A biaxial molecular magnet of spin 5 in a tilted field: bounds from sums of squares

A giant spin has the anisotropy D S_z² + E′(S_x² − S_y²), with D = −1 and E′ = −0.2, so that z is its easy axis and y its hard one. The Zeeman field is (12, 0, 1). On the 11 states of S = 5, with [S_x, S_y] = iS_z,
H = −0.2 S_x² + 0.2 S_y² − S_z² − 12 S_x − S_z.
Bound the lowest eigenvalue E.

Bounds are rounded outwards (lower ones down, upper ones up). Gaps and percentages come from the printed numbers, unless stated otherwise.

A coherent state along the unit vector n has ⟨S_x²⟩ = 22.5 n_x² + 2.5, so ⟨H⟩ = −4.5 n_x² + 4.5 n_y² − 22.5 n_z² − 60 n_x − 5 n_z − 2.5. At n = (√0.96, 0, 0.2), E ≤ −67.507. At the unrounded minimum the curvatures of ⟨H⟩/S are 5.3262 and 15.843, so harmonic fluctuations would lower its −67.5078 by (√15.843 − √5.3262)²/4, to −68.2071 (uncertified). With m the projection on the unrounded best n, the states m = 4 and 3 lie 10.6 and 21.5 above m = 5, and |⟨5|H|3⟩| ≈ 3.92. Mixing m ≥ 3 gives E ≤ −68.2019, m ≥ 1 gives E ≤ −68.2489 and m ≥ −3 gives E ≤ −68.2514.

Berezin–Lieb. H is an integral over coherent-state projectors, which resolve the identity, of a function found by S_x → 6 n_x and S_x² → 6·6.5 n_x² − 3. So E is at least that function's minimum on the sphere. The function is −7.8 n_x² + 7.8 n_y² − 39 n_z² − 72 n_x − 6 n_z + 3. Adding 46.8 (n² − 1) and completing squares, E ≥ 3 − 46.8 − 36²/39 − 3²/7.8 ≥ −78.185.

Real squares. Adding 1.34 times the Casimir S_x² + S_y² + S_z² = 30 gives H + 40.2 = 1.14 S_x² + 1.54 S_y² + 0.34 S_z² − 12 S_x − S_z. Completing each square, E ≥ −40.2 − 6²/1.14 − 0.5²/0.34 ≥ −72.515. Equality would need the sharp values S_x ≈ 5.26, S_y = 0 and S_z ≈ 1.47, against ΔS_y ΔS_z ≥ |⟨S_x⟩|/2 ≈ 2.63.

Complex squares are positive too, and bring in the commutators:
A = 1.18 S_x + 0.4 iS_y − 5.63, A†A = 1.3924 S_x² + 0.16 S_y² − 13.2868 S_x − 0.472 S_z + 31.6969,
B = 0.38 S_z − 0.74 iS_y − 0.3, B†B = 0.5476 S_y² + 0.1444 S_z² − 0.2812 S_x − 0.228 S_z + 0.09.
With 1.38 times the Casimir,
H + 41.4 = 1.18 S_x² + 1.58 S_y² + 0.38 S_z² − 12 S_x − S_z = A†A/1.18 + B†B/0.38 + r S_y² − 5.63²/1.18 − 0.3²/0.38,
where r = 1.58 − 0.4²/1.18 − 0.74²/0.38 ≈ 0.0034 > 0. So E ≥ −41.4 − 5.63²/1.18 − 0.3²/0.38 ≥ −68.499.

Diagonalization gives E ≤ −68.251416, which is about 0.744 below the best coherent state's −67.5078. Gaps are shares of that 0.744. The ground state's unrounded moments give ⟨A†A/1.18⟩ ≈ 0.18, ⟨B†B/0.38⟩ ≈ 0.067 and ⟨r S_y²⟩ ≈ 0.0050. The harmonic estimate is too high by 6.0%. The best sums of squares of polynomials of degree d in the spin give these bounds, beside the (uncertified) moments of their dual solutions. Each row has its own certificate, which isn't printed, so d = 1 can beat the rounded squares above.
d | operators | E ≥ | gap | ⟨S_x²⟩ | ⟨S_y²⟩ | ⟨S_z²⟩ | ⟨S_x⟩ | ⟨S_z⟩ | time
1 | 4 | −68.491239 | 32% | 23.35 | 1.22 | 5.43 | 4.82 | 0.82 | 30 ms
2 | 9 | −68.251422 | 0.00081% | 23.75 | 1.48 | 4.77 | 4.85 | 0.89 | 80 ms
exact | – | −68.251417 | – | 23.75 | 1.48 | 4.77 | 4.85 | 0.89 | –

For other spins, with the linear terms multiplied by S/5, the energy, that scale and each method's gap are below. The row S = 5 uses the figures above, and the others unrounded ones.
S | E ≤ | scale | Berezin–Lieb | real squares | d = 1 | d = 2
5/2 | −17.675 | 0.316 | 1668% | 659% | 72% | ≤0.01%
5 | −68.251 | 0.744 | 1335% | 573% | 32% | 0.00081%
10 | −267.809 | 1.61 | 1215% | 538% | 15% | ≤0.01%
20 | −1060.522 | 3.34 | 1164% | 523% | 7.3% | ≤0.01%